Stability against breakup of a negative biexciton with hole masses 10 and 1 and electron masses 2, 2 and 1 in a plane

Five point charges move in a continuous plane, with H = Σ pᵢ²/2mᵢ + Σᵢ<ⱼ qᵢqⱼ/rᵢⱼ and ħ = 1. Particles 1 to 5 have charges +1, −1, −1, +1, −1 and masses 10, 2, 2, 1, 1. E is the bottom of the spectrum, at zero total momentum, with identical particles symmetric in space. Labels such as 12 name groups of particles. Is there a bound state, and by how much?

All bounds are rounded outwards (lower ones down, upper ones up). Percentages come from the printed numbers and, except the first trial function's, are rounded down.

By the HVZ theorem the continuum starts at the lowest breakup into two fragments. A trial energy proves binding only against lower bounds on those. A fragment with no attraction counts as 0, and a pair with attraction −g/r and ν = 1/mᵢ + 1/mⱼ has −2g²/ν. Triples are bounded below by a verified local energy (Barta) or by their pairs, and quadruples by a splitting into triples. Upper bounds come from Gaussians or from their own breakups. Rounded outwards:
12, 13: g = 1, ν = 0.6, energy [−3.3334, −3.3333]
15: g = 1, ν = 1.1, energy [−1.8182, −1.8181]
24, 34: g = 1, ν = 1.5, energy [−1.3334, −1.3333]
45: g = 1, ν = 2, energy −1
123: [−3.7399, −3.7146], at least 11% below its pair 12
124, 134: [−3.3468, −3.3333], not shown to be below its pair 12
125, 135: [−3.3463, −3.3352], at least 0.053% below its pair 12
145: [−1.8330, −1.8255], at least 0.40% below its pair 15
234: [−1.5287, −1.5181], at least 13% below its pair 24
245, 345: [−1.3772, −1.3697], at least 2.7% below its pair 24
1234: [−5.8966, −5.1351]
1235: [−4.2614, −3.7146]
1245, 1345: [−4.8864, −4.3868]
2345: [−1.8502, −1.5181]

The breakups, up to symmetry, are:
fragments | their charges | energy
1234 + 5 | 0, −1 | [−5.8966, −5.1351]
123 + 45 | −1, 0 | [−4.7399, −4.7146]
245 + 13 | −1, 0 | [−4.7106, −4.7030]
125 + 34 | −1, 0 | [−4.6797, −4.6685]
1245 + 3 | 0, −1 | [−4.8864, −4.3868]
1235 + 4 | −2, +1 | [−4.2614, −3.7146]
234 + 15 | −1, 0 | [−3.3469, −3.3362]
124 + 35 | +1, −2 | [−3.3468, −3.3333]
145 + 23 | +1, −2 | [−1.8330, −1.8255]
2345 + 1 | −2, +1 | [−1.8502, −1.5181]
235 + 14 | −3, +2 | 0
The lowest is 1234 + 5.

A first trial function is exp(−Σ aᵢⱼrᵢⱼ²), with a₁₂ = a₁₃ = 1.9, a₁₅ = 0.0087, a₂₄ = a₃₄ = 0.30, a₄₅ = 0.0026 and the rest zero. Its kinetic energy is Σaν ≈ (2 × 1.9 × 0.6 + 0.0087 × 1.1 + 2 × 0.30 × 1.5 + 0.0026 × 2) ≈ 3.19. Each ⟨1/r⟩ is √(2π/Ω), where Ω is the pair's resistance in a network of conductances aᵢⱼ: Ω₁₂ = Ω₁₃ = 0.4903, Ω₁₄ = 1.922, Ω₁₅ = 88.60, Ω₂₃ = 0.9091, Ω₂₄ = Ω₃₄ = 1.888, Ω₂₅ = Ω₃₅ = 88.97, Ω₄₅ = 89.64. The potential energy is −2 × 3.580 + 1.808 − 0.2663 + 2.629 − 2 × 1.824 + 2 × 0.2657 − 0.2648 ≈ −6.37. The total, about −3.18, is 46% short of −5.8966.

Sums of such Gaussians, symmetrized and with every aᵢⱼ locally optimized as a random search adds terms, under a growing cap on their widths, give in ball arithmetic the upper bounds U. Margins are relative, and rounded down.
Gaussians | U | margin below −5.8966 | below −5.1351 (no proof) | seconds
1 | −3.88 | −34.2% | −24.5% | 0.06
4 | −4.80 | −18.6% | −6.53% | 0.3
12 | −5.06 | −14.2% | −1.47% | 1.0
35 | −5.1718 | −12.3% | 0.714% | 2.0
100 | −5.2121 | −11.7% | 1.49% | 4.9
300 | −5.2210 | −11.5% | 1.67% | 26

The best U is 0.086 below the fragments' own upper bound, but two upper bounds prove nothing. Binding stays unproved until 1234 + 5 can be shown to lie above −5.2210. A separate splitting of H into triples gives E ≥ −7.406, so the binding energy is at most 2.28.

In the last trial state (⟨1/r⟩ is rounded so as to raise the energy, and ⟨r⟩ is uncertified):
pairs | qᵢqⱼ | ⟨1/r⟩ | ⟨r⟩ | ⟨r⟩ of the pair alone
12, 13 | −1 | 4.6839 | 0.503 | 0.300
14 | +1 | 1.7125 | 0.934 | –
15 | −1 | 1.0506 | 1.95 | 0.550
23 | +1 | 2.0548 | 0.782 | –
24, 34 | −1 | 2.1357 | 0.905 | 0.750
25, 35 | +1 | 0.83951 | 2.03 | –
45 | −1 | 1.1981 | 1.88 | 1.00